The order of the low levels of He₂H³⁺ (line, R = 0.8 bohr)

Two electrons move in the continuum around fixed nuclei: He(1), H and He(2) lie on a line in that order, with spacing R, where R = 0.8. In atomic units Ĥ = h₁ + h₂ + 1/r₁₂, with h = −∇²/2 − 2/r_He(1) − 1/r_H − 2/r_He(2). Energies omit the nuclear repulsion, 2·2/0.8 + 4/1.6 = 7.5. The point group is D∞h, of whose rotations about the z axis only multiples of 45° are used to sort the states. Levels are numbered 1¹Σg⁺, 2¹Σg⁺, … in each sector. How much of their order can be proved?

Bounds are rounded outwards (lower ones down, upper ones up). Gaps come from the printed numbers.

The states of h below −0.65 are counted by the eigenvalues above 1 of its Birman–Schwinger kernel. Expanding that in 1950 Sturmians, with a bound on the rest, shows that eigenvalue number 30 is at most 0.969, so there are only 29: 5×σg + 4×σu + 4×πu + 2×πg + 2×δg + δu + φu. Gaussian orbitals |i⟩ approximate those, and 2×σg + πg + σu + πu more allow for correlation. Bounds on their residuals prove h ≥ Σ eᵢ|i⟩⟨i| − 0.65(1 − P), where P projects on all 36. These are the main ones used below, with their radius about the centre of charge, their mean inverse distance from each kind of centre (which shows where they sit) and their e:

orbital | √⟨r²⟩ | ⟨1/r_He(1)⟩ | ⟨1/r_H⟩ | e
1σg | 0.860 | 1.38 | 1.67 | −5.024
1σu | 1.10 | 1.51 | 1.11 | −3.873
1πu | 1.51 | 0.74 | 0.85 | −2.290
2σg | 1.90 | 0.74 | 0.95 | −1.969
3σg | 1.9 | 0.75 | 0.67 | −1.713
2σu | 2.6 | 0.55 | 0.49 | −1.467
1πg | 2.2 | 0.57 | 0.55 | −1.427
1δg | 2.6 | 0.45 | 0.48 | −1.242
2πu | 3.3 | 0.39 | 0.43 | −1.133

Without repulsion a configuration has its bare energy, the sum of its e. A state with an electron outside P is only known to lie above −5.024 − 0.65 = −5.674, a ceiling on every bound from these orbitals. Bazley's projection restores part of the repulsion: by Cauchy–Schwarz, 1/r₁₂ is at least the operator that is (Q r₁₂ Q)⁻¹ on a set Q of configurations and 0 elsewhere, so that replacement lowers every level. Here Q holds all 1296 products, and the true Ĥ in the same space gives upper bounds (41 s). Each gap is relative to the level's distance below the one-electron ion at −5.023.

level | leading configuration (uncertified) | its bare energy | lower | upper | gap
1¹Σg⁺ | (1σg)² 96% | −5.024 − 5.024 = −10.048 | −9.005 | −8.955 | 1.3%
1³Σu⁺ | 1σg 1σu over 99% | −5.024 − 3.873 = −8.897 | −8.205 | −8.194 | 0.35%
1¹Σu⁺ | 1σg 1σu 96% | −5.024 − 3.873 = −8.897 | −7.707 | −7.604 | 4.0%
2¹Σg⁺ | (1σu)² 88% | −3.873 − 3.873 = −7.746 | −6.840 | −6.772 | 3.9%
1³Πu | 1σg 1πu 97% | −5.024 − 2.290 = −7.314 | −6.675 | −6.660 | 0.92%
1¹Πu | 1σg 1πu 94% | −5.024 − 2.290 = −7.314 | −6.584 | −6.545 | 2.6%
1³Σg⁺ | 1σg 2σg 89% | −5.024 − 1.969 = −6.993 | −6.440 | −6.427 | 0.93%
3¹Σg⁺ | 1σg 2σg 72% | −5.024 − 1.969 = −6.993 | −6.356 | −6.323 | 2.5%
2³Σg⁺ | 1σg 3σg 87% | −5.024 − 1.713 = −6.737 | −6.172 | −6.143 | 2.6%
4¹Σg⁺ | 1σg 3σg 64% | −5.024 − 1.713 = −6.737 | −6.100 | −6.024 | 7.6%
2³Σu⁺ | 1σg 2σu 96% | −5.024 − 1.467 = −6.491 | −6.071 | −6.061 | 0.96%
2¹Σu⁺ | 1σg 2σu 91% | −5.024 − 1.467 = −6.491 | −6.045 | −6.021 | 2.4%
1¹Πg | 1σg 1πg 89% | −5.024 − 1.427 = −6.451 | −5.978 | −5.959 | 2.0%
1³Πg | 1σg 1πg 92% | −5.024 − 1.427 = −6.451 | −5.976 | −5.958 | 1.9%
1³Δg | 1σg 1δg 92% | −5.024 − 1.242 = −6.266 | −5.859 | −5.837 | 2.7%
1¹Δg | 1σg 1δg 91% | −5.024 − 1.242 = −6.266 | −5.857 | −5.833 | 3.0%
2³Πu | 1σg 2πu 91% | −5.024 − 1.133 = −6.157 | −5.806 | −5.794 | 1.6%
2¹Πu | 1σg 2πu 83% | −5.024 − 1.133 = −6.157 | −5.785 | −5.764 | 2.8%

The same calculation puts every other level at −5.724 or above, so exactly 6·1 + 4·2 + 4·3 + 4·6 = 50 states lie lower, counting each level's spin and spatial degeneracy. The proved order is 1¹Σg⁺ < 1³Σu⁺ < 1¹Σu⁺ < 2¹Σg⁺ < 1³Πu < 1¹Πu < 1³Σg⁺ < 3¹Σg⁺ < 2³Σg⁺ < {4¹Σg⁺, 2³Σu⁺, 2¹Σu⁺} < {1¹Πg, 1³Πg} < {1³Δg, 1¹Δg} < 2³Πu < 2¹Πu, with chains of overlapping enclosures in braces. Within braces, 2³Σu⁺ lies below 2¹Σu⁺.

Separate Temple–Lehmann bounds with correlated Gaussians narrow 1¹Σg⁺ to [−8.96005230, −8.96004932], 1³Σu⁺ to [−8.19542629, −8.19542305], 1¹Σu⁺ to [−7.61648487, −7.61647727], 2¹Σg⁺ to [−6.78077, −6.78034], 3¹Σg⁺ to [−6.33034, −6.32970] and 4¹Σg⁺ to [−6.0466, −6.0434]. That sharpens the order to 1¹Σg⁺ < 1³Σu⁺ < 1¹Σu⁺ < 2¹Σg⁺ < 1³Πu < 1¹Πu < 1³Σg⁺ < 3¹Σg⁺ < 2³Σg⁺ < 2³Σu⁺ < {4¹Σg⁺, 2¹Σu⁺} < {1¹Πg, 1³Πg} < {1³Δg, 1¹Δg} < 2³Πu < 2¹Πu.

Where one configuration makes up at least half of both a triplet and a singlet of the same symmetry, the best of these enclosures test Hund's rule. The means are those of the pure configuration in each spin:

configuration | levels | ⟨r₁₂⟩ | ⟨1/r₁₂⟩ | singlet − triplet | lower level
1σg 1σu | 1³Σu⁺, 1¹Σu⁺ | 1.58, 0.957 | 0.719, 1.40 | [0.57893818, 0.57894902] | triplet
1σg 1πu | 1³Πu, 1¹Πu | 1.71, 1.52 | 0.684, 0.852 | [0.076, 0.130] | triplet
1σg 2σg | 1³Σg⁺, 3¹Σg⁺ | 1.93, 1.86 | 0.623, 0.817 | [0.09666, 0.11030] | triplet
1σg 3σg | 2³Σg⁺, 4¹Σg⁺ | 1.97, 1.94 | 0.604, 0.693 | [0.0964, 0.1286] | triplet
1σg 2σu | 2³Σu⁺, 2¹Σu⁺ | 2.61, 2.60 | 0.455, 0.512 | [0.016, 0.050] | triplet
1σg 1πg | 1³Πg, 1¹Πg | 2.22, 2.20 | 0.536, 0.572 | [−0.020, 0.017] | undecided
1σg 1δg | 1³Δg, 1¹Δg | 2.53, 2.52 | 0.459, 0.469 | [−0.020, 0.026] | undecided
1σg 2πu | 2³Πu, 2¹Πu | 3.21, 3.18 | 0.384, 0.424 | [0.009, 0.042] | triplet